Is there a gap in a weighted Motzkin chain?

Each site of an infinite chain has the states |0⟩, |u⟩, |d⟩, and H = Σhᵢ, where hᵢ acts on 2 consecutive sites as P₁ + P₂ + P₃, with orthogonal projectors on
P₁: |0u⟩ − 3|u0⟩
P₂: |d0⟩ − 3|0d⟩
P₃: 2|00⟩ − 3|ud⟩
Bound Δ, the infimum of the positive spectrum over all finite defects and domain walls between zero-energy states.

All bounds are rounded outwards (lower ones down, upper ones up). The percentage width comes from the printed bounds.

The moves conserve the count N(u) − N(d). Up to period 3, the repeating patterns on which no term acts are u and d.

Upper bounds. H maps a finite defect in such patterns only to other shapes and positions of it, and any positive level among these is at least Δ (z is the Bloch phase per step, tried at ±1). A search of hundreds of defects for low levels gave these examples:
- …uuu 0 uuu… only hops, in steps of 1. On it 10H = 10 − 3z − 3z⁻¹. At z = 1 this is 2/5.
- …ddd u0ddd uuu… reaches more than 1000 shapes. Keeping 3, 10, 40, 200, 1000 of them, always adding the narrowest neighbour (widths up to 5, 5, 5, 8, 12), and minimizing ⟨H²⟩/⟨H⟩, which ignores zero modes, gives Δ ≤ 1.16, 0.667, 0.345, 0.307, 0.305.

On 3 sites, h₁+h₂ splits the strings on which it acts into connected classes:
000 0ud u0d ud0: [[80,−60,0,−60], [−60,103,−39,0], [0,−39,234,−39], [−60,0,−39,103]]/130, eigenvalues 0, 103/130, 157/130, 2
00u 0u0 u00 uud udu (and 1 more with this spectrum): [[53,−39,0,0,−60], [−39,130,−39,0,0], [0,−39,157,−60,0], [0,0,−60,90,0], [−60,0,0,0,90]]/130, characteristic polynomial x(16900x⁴ − 67600x³ + 94679x² − 54158x + 10323), eigenvalues 0, 0.388, 0.849, 1.15, 1.61
0uu u0u uu0 (and 1 more with this spectrum): [[1,−3,0], [−3,10,−3], [0,−3,9]]/10, eigenvalues 0, 7/10, 13/10
0du d0u du0: [[9,−3,0], [−3,2,−3], [0,−3,9]]/10, eigenvalues 0, 9/10, 11/10

A short certificate, checked exactly, is M = 0.5{h₁,h₂} + 0.5{h₂,h₃} + {h₁,h₃} + ΣᵢΣ_P aᵢ(P) Pᵢ ≥ 0, where h = ΣP:
projector | a₁, a₂, a₃ | 1 − Σa
P₁ | 0.25, 0.5, 0.16 | 0.09
P₂ | 0.15, 0.5, 0.26 | 0.09
P₃ | 0.27, 0.35, 0.29 | 0.09
The anticommutators have total weight 1 at each distance up to 2, as in H², and farther terms commute and have products ≥ 0. So the translates of M add up to at most H² − 0.09H, and Δ ≥ 0.09.

Lower bounds. Let εₘ be the least nonzero level of m consecutive terms with open ends. Terms more than 1 apart commute, so their products are ≥ 0, and ‖h‖ ≤ 1. Squaring the block and adding its translates, as Knabe did, then gives Δ ≥ (mεₘ − 1)/(m − 1). Gosset and Mozgunov's weights j(m + 1 − j) on the terms give (28/27)(ε₆ − 3/28) at m = 6. More flexibly, a semidefinite program makes Σᵢⱼhᵢhⱼ/(m − |i − j|) − γΣhᵢ/m + Y⊗1 − 1⊗Y ≥ 0 on the block, where Y acts on the excited states of m − 1 terms, within each class of strings that they connect. Over all translates Y cancels and only distant products are missing, so H² ≥ γH and Δ ≥ γ.
m | largest matrix | εₘ ≥ | in the class of | Knabe | Gosset–Mozgunov | unknowns in Y | γ | seconds
2 | 5 | 0.3876 | 00u | none | none | 3 | fails (≈ −0.14) | 0.02
3 | 12 | 0.3068 | 000u | none | 0.00944 | 35 | 0.201 | 0.06
4 | 30 | 0.2782 | 0000u | 0.0376 | 0.0930 | 300 | 0.223 | 0.1
5 | 76 | 0.2621 | 00000u | 0.0776 | 0.130 | 2394 | 0.223 | 4
6 | 196 | 0.2523 | 000000u | 0.102 | 0.150 | – | not run | 0.2

What mattered at m = 4. Each version of that inequality is limited by a worst block state (uncertified), whose products at distance 0, 1, … add up to about the best γ, in units of its energy. With Y = 0 it has 15, 35, 35, 15% of its energy on successive terms (averaged over degenerate states), whereas Y forces equal shares.
version | % of its energy in the leading parts of h | products by distance | γ
Y = 0 | P₁: 36, P₂: 36, P₃: 28 | 1.0000, −0.9862, 0.0417, 0.0002 | 0.0556
no products beyond distance 1 | P₃: 36, P₁: 32, P₂: 32 | 1.000, −0.881 | 0.119
full | P₁: 38, P₂: 38, P₃: 24 | 1.000, −0.816, 0.039, 0.0003 | 0.223

So 0.223 ≤ Δ ≤ 0.305, a width of 27% of the upper bound.